Diamagnetism and the Landau bound combined

(a) A particle in the plane has H = Π² + V, where Π = p − A and ħ = 2m = 1. The field curl A is B = 6r², and V = r⁶/2. Enclose its lowest energy E₀ over all angular momenta.
(b) As in (a), with V = r⁶.
(c) As in (a), with V = 2r⁶.

Bounds are rounded outwards (lower ones down, upper ones up). Gaps and percentages come from the rounded numbers as printed.

(a) As [Π₁, Π₂] = iB, Π² − B is a square. By the diamagnetic inequality also Π² ≥ div W − W² for any radial field W, with div W = W′ + W/r. Mixing them in shares θ and 1 − θ gives H ≥ U = V + θB + (1 − θ)(div W − W²).

θ = 1 has U = r⁶/2 + 6r², and so E₀ ≥ 0.

θ = 0 with W = r³/2 + r has
  U = r⁶/2 + (−r⁶/4 − r⁴ + r² + 2) = r⁶/4 − r⁴ + r² + 2
  U − 2 = r⁶/4 − r⁴ + r² = (1/4)r²(r² − 2)² ≥ 0
so E₀ ≥ 2.

θ = 1/3 with W = 3r³/8 + 15r/8 has
  U = r⁶/2 + (1/3)·6r² + (2/3)(−9r⁶/64 − 45r⁴/32 − 129r²/64 + 15/4) = 13r⁶/32 − 15r⁴/16 + 21r²/32 + 5/2
  U − 5/2 = 13r⁶/32 − 15r⁴/16 + 21r²/32 = (13/32)r²(r² − 15/13)² + 3r²/26 ≥ 0
so E₀ ≥ 5/2 = 2.5.

Upper bound. Take A azimuthal, of size 3r³/2. Radial states see the potential 11r⁶/4. Take ψ = (1 + 4r²/3)φ with φ = e^(−2r²), so that ψ′/φ = −16r³/3 − 4r/3. Averaging over the normalized φ², ⟨rⁿ⁺²⟩/⟨rⁿ⟩ = (n + 2)/8, so ⟨r²⟩ = 1/4, ⟨r⁴⟩ = 1/8, ⟨r⁶⟩ = 3/32, ⟨r⁸⟩ = 3/32 and ⟨r¹⁰⟩ = 15/128. Then
  norm = ⟨16r⁴/9 + 8r²/3 + 1⟩ = 2/9 + 2/3 + 1 = 17/9
  kinetic = ⟨256r⁶/9 + 128r⁴/9 + 16r²/9⟩ = 8/3 + 16/9 + 4/9 = 44/9
  potential = ⟨44r¹⁰/9 + 22r⁸/3 + 11r⁶/4⟩ = 55/96 + 11/16 + 33/128 = 583/384
and E₀ ≤ (44/9 + 583/384)/(17/9) = 7381/2176 < 3.393.

So 2.500 ≤ E₀ ≤ 3.393, a gap of 28% of ⟨Π²⟩ (3.21). Numerically (uncertified) E₀ ≈ 3.3603. On the same scale the lower bounds 0.000, 2.000 and 2.500 miss it by 105%, 42% and 27%, and the upper by 1.0%.

(b) θ = 1 has U = r⁶ + 6r², and so E₀ ≥ 0.

θ = 0 with W = r³/2 + 5r/4 has
  U = r⁶ + (−r⁶/4 − 5r⁴/4 + 7r²/16 + 5/2) = 3r⁶/4 − 5r⁴/4 + 7r²/16 + 5/2
  U − 12/5 = 3r⁶/4 − 5r⁴/4 + 7r²/16 + 1/10 = (3/4)r²(r² − 1)² + (1/4)(r² − 5/8)² + 3/1280 ≥ 0
so E₀ ≥ 12/5 = 2.4.

θ = 1/3 with W = r³/2 + 2r has
  U = r⁶ + (1/3)·6r² + (2/3)(−r⁶/4 − 2r⁴ − 2r² + 4) = 5r⁶/6 − 4r⁴/3 + 2r²/3 + 8/3
  U − 8/3 = 5r⁶/6 − 4r⁴/3 + 2r²/3 = (2/3)r²(r² − 1)² + r⁶/6 ≥ 0
so E₀ ≥ 8/3 > 2.666.

Upper bound. Take A azimuthal, of size 3r³/2. Radial states see the potential 13r⁶/4. Take ψ = (1 + 3r²/2)φ with φ = e^(−2r²), so that ψ′/φ = −6r³ − r. Averaging over the normalized φ², ⟨rⁿ⁺²⟩/⟨rⁿ⟩ = (n + 2)/8, so ⟨r²⟩ = 1/4, ⟨r⁴⟩ = 1/8, ⟨r⁶⟩ = 3/32, ⟨r⁸⟩ = 3/32 and ⟨r¹⁰⟩ = 15/128. Then
  norm = ⟨9r⁴/4 + 3r² + 1⟩ = 9/32 + 3/4 + 1 = 65/32
  kinetic = ⟨36r⁶ + 12r⁴ + r²⟩ = 27/8 + 3/2 + 1/4 = 41/8
  potential = ⟨117r¹⁰/16 + 39r⁸/4 + 13r⁶/4⟩ = 1755/2048 + 117/128 + 39/128 = 4251/2048
and E₀ ≤ (41/8 + 4251/2048)/(65/32) = 14747/4160 < 3.545.

So 2.666 ≤ E₀ ≤ 3.545, a gap of 27% of ⟨Π²⟩ (3.23). Numerically (uncertified) E₀ ≈ 3.5036. On the same scale the lower bounds 0.000, 2.400 and 2.666 miss it by 108%, 34% and 26%, and the upper by 1.3%.

(c) θ = 1 has U = 2r⁶ + 6r², and so E₀ ≥ 0.

θ = 0 with W = 3r³/4 + 3r/2 has
  U = 2r⁶ + (−9r⁶/16 − 9r⁴/4 + 3r²/4 + 3) = 23r⁶/16 − 9r⁴/4 + 3r²/4 + 3
  U − 17/6 = 23r⁶/16 − 9r⁴/4 + 3r²/4 + 1/6 = (23/16)r²(r² − 4/5)² + (1/20)(r² − 17/10)² + 133/6000 ≥ 0
so E₀ ≥ 17/6 > 2.833.

θ = 1/4 with W = 2r³/3 + 2r has
  U = 2r⁶ + (1/4)·6r² + (3/4)(−4r⁶/9 − 8r⁴/3 − 4r²/3 + 4) = 5r⁶/3 − 2r⁴ + r²/2 + 3
  U − 235/81 = 5r⁶/3 − 2r⁴ + r²/2 + 8/81 = (r² − 2/3)²(5r²/3 + 2/9) + r²/18 ≥ 0
so E₀ ≥ 235/81 > 2.901.

Upper bound. Take A azimuthal, of size 3r³/2. Radial states see the potential 17r⁶/4. Take ψ = (1 + 3r²/2)φ with φ = e^(−9r²/4), so that ψ′/φ = −27r³/4 − 3r/2. Averaging over the normalized φ², ⟨rⁿ⁺²⟩/⟨rⁿ⟩ = (n + 2)/9, so ⟨r²⟩ = 2/9, ⟨r⁴⟩ = 8/81, ⟨r⁶⟩ = 16/243, ⟨r⁸⟩ = 128/2187 and ⟨r¹⁰⟩ = 1280/19683. Then
  norm = ⟨9r⁴/4 + 3r² + 1⟩ = 2/9 + 2/3 + 1 = 17/9
  kinetic = ⟨729r⁶/16 + 81r⁴/4 + 9r²/4⟩ = 3 + 2 + 1/2 = 11/2
  potential = ⟨153r¹⁰/16 + 51r⁸/4 + 17r⁶/4⟩ = 1360/2187 + 544/729 + 68/243 = 3604/2187
and E₀ ≤ (11/2 + 3604/2187)/(17/9) = 31265/8262 < 3.785.

So 2.901 ≤ E₀ ≤ 3.785, a gap of 27% of ⟨Π²⟩ (3.31). Numerically (uncertified) E₀ ≈ 3.7466. On the same scale the lower bounds 0.000, 2.833 and 2.901 miss it by 113%, 28% and 26%, and the upper by 1.2%.